Masses 1, 4 and 5 with charges 1, 1 and 3 in a 2D trap, at coupling 0.2

In the 2D continuum (ħ = 1), with no exchange symmetry imposed,
H = p₁²/2 + p₂²/8 + p₃²/10 + r₁²/2 + r₂²/2 + 3r₃²/2 + 0.2/r₁₂ + 0.6/r₁₃ + 0.6/r₂₃.
Bound the lowest energy E.

Final and intermediate bounds are rounded outwards (lower ones down, upper ones up), with their coefficients rounded in the safe direction. Gaps come from the printed bounds.

1. No repulsion. Dropping the positive repulsion leaves independent oscillators, so E ≥ (1 + 1/2 + √15/5) ≥ 2.274.

2. Tangents. By convexity in r², g/r ≥ 3g/(2d) − gr²/(2d³):
d = 1.4: 0.2/r₁₂ ≥ 0.2142 − 0.073r₁₂²/2
d = 1.3: 0.6/r₁₃ ≥ 0.6923 − 0.274r₁₃²/2
d = 1.1: 0.6/r₂₃ ≥ 0.8181 − 0.451r₂₃²/2
The potential is then at least 1.7246 + Σ Kᵢⱼrᵢ·rⱼ/2, with K = [0.653, 0.073, 0.274; 0.073, 0.476, 0.451; 0.274, 0.451, 2.275].

3. A sum of squares. For symmetric B and the mass matrix M, Σ ‖(∇ⱼ + (Br)ⱼ)ψ‖²/(2mⱼ) ≥ 0 says that the kinetic energy plus r·BM⁻¹Br/2 is at least Σ Bᵢᵢ/mᵢ. B = [0.79, 0.05, 0.18; 0.05, 1.29, 0.45; 0.18, 0.45, 3.3] leaves
K − BM⁻¹B = [0.021795, 0.001175, 0.007375; 0.001175, 0.016975, −0.000125; 0.007375, −0.000125, 0.013975],
which is diagonally dominant, hence nonnegative. Dropping it, E ≥ 1.7246 + (0.79 + 1.29/4 + 3.3/5) ≥ 3.497.

4. A Gaussian trial state. In exp(−r·Cr/20), ⟨pᵢ²⟩ = Cᵢᵢ/10, and each Cartesian component has the covariance 5C⁻¹. A component of rᵢⱼ has the variance σ² = 5(C⁻¹ᵢᵢ + C⁻¹ⱼⱼ − 2C⁻¹ᵢⱼ), and ⟨1/rᵢⱼ⟩ = √(π/2)/σ. Take C = [7, 1, 3; 1, 11, 5; 3, 5, 31], whose leading minors are 7, 76, 2112, with C⁻¹ = [316, −16, −28; −16, 208, −32; −28, −32, 76]/2112.
Kinetic energy: 0.05(7 + 11/4 + 31/5) = 0.7975
Trap: 5(316 + 208 + 3·76)/2112 ≤ 1.7804
Repulsion: √(211.2π)·(0.2/√556 + 0.6/√448 + 0.6/√348) ≤ 1.7772
So E ≤ 0.7975 + 1.7804 + 1.7772 ≤ 4.356.

Result: 3.497 ≤ E ≤ 4.356. The gap is 41.3% of the trial energy's rise above step 1, 2.082.

Second case. With no exchange symmetry imposed,
H = p₁²/2 + p₂²/8 + p₃²/10 + r₁²/2 + r₂²/2 + 3r₃²/2 + 0.5/r₁₂ + 1.5/r₁₃ + 1.5/r₂₃.

1. No repulsion. As in the last case.

2. Tangents. By convexity in r², g/r ≥ 3g/(2d) − gr²/(2d³):
d = 1.7: 0.5/r₁₂ ≥ 0.4411 − 0.102r₁₂²/2
d = 1.5: 1.5/r₁₃ ≥ 1.5 − 0.445r₁₃²/2
d = 1.4: 1.5/r₂₃ ≥ 1.6071 − 0.547r₂₃²/2
The potential is then at least 3.5482 + Σ Kᵢⱼrᵢ·rⱼ/2, with K = [0.453, 0.102, 0.445; 0.102, 0.351, 0.547; 0.445, 0.547, 2.008].

3. A sum of squares. B = [0.64, 0.07, 0.35; 0.07, 1.01, 0.62; 0.35, 0.62, 2.98] leaves
K − BM⁻¹B = [0.017675, −0.003875, 0.00155; −0.003875, 0.014195, −0.00357; 0.00155, −0.00357, 0.01332],
which is diagonally dominant, hence nonnegative. Dropping it, E ≥ 3.5482 + (0.64 + 1.01/4 + 2.98/5) ≥ 5.036.

4. A Gaussian trial state. Take C = [6, 1, 4; 1, 8, 7; 4, 7, 28], whose leading minors are 6, 47, 950, with C⁻¹ = [175, 0, −25; 0, 152, −38; −25, −38, 47]/950.
Kinetic energy: 0.05(6 + 8/4 + 28/5) = 0.68
Trap: 5(175 + 152 + 3·47)/950 ≤ 2.4632
Repulsion: √(95π)·(0.5/√327 + 1.5/√272 + 1.5/√275) ≤ 3.6116
So E ≤ 0.68 + 2.4632 + 3.6116 ≤ 6.755.

Result: 5.036 ≤ E ≤ 6.755. The gap is 38.4% of the trial energy's rise above step 1, 4.481.

Third case. With no exchange symmetry imposed,
H = p₁²/2 + p₂²/8 + p₃²/10 + r₁²/2 + r₂²/2 + 3r₃²/2 + 1/r₁₂ + 3/r₁₃ + 3/r₂₃.

1. No repulsion. As in the last case.

2. Tangents. By convexity in r², g/r ≥ 3g/(2d) − gr²/(2d³):
d = 2: 1/r₁₂ ≥ 0.75 − 0.125r₁₂²/2
d = 1.8: 3/r₁₃ ≥ 2.5 − 0.515r₁₃²/2
d = 1.7: 3/r₂₃ ≥ 2.6470 − 0.611r₂₃²/2
The potential is then at least 5.897 + Σ Kᵢⱼrᵢ·rⱼ/2, with K = [0.36, 0.125, 0.515; 0.125, 0.264, 0.611; 0.515, 0.611, 1.874].

3. A sum of squares. B = [0.56, 0.07, 0.45; 0.07, 0.71, 0.8; 0.45, 0.8, 2.74] leaves
K − BM⁻¹B = [0.004675, 0.001375, 0.0024; 0.001375, 0.005075, −0.0009; 0.0024, −0.0009, 0.00998],
which is diagonally dominant, hence nonnegative. Dropping it, E ≥ 5.897 + (0.56 + 0.71/4 + 2.74/5) ≥ 7.182.

4. A Gaussian trial state. Take C = [5, 0, 5; 0, 8, 8; 5, 8, 27], whose leading minors are 5, 40, 560, with C⁻¹ = [152, 40, −40; 40, 110, −40; −40, −40, 40]/560.
Kinetic energy: 0.05(5 + 8/4 + 27/5) = 0.62
Trap: 5(152 + 110 + 3·40)/560 ≤ 3.4108
Repulsion: √(56π)·(1/√182 + 3/√272 + 3/√230) ≤ 6.0197
So E ≤ 0.62 + 3.4108 + 6.0197 ≤ 10.051.

Result: 7.182 ≤ E ≤ 10.051. The gap is 36.9% of the trial energy's rise above step 1, 7.777.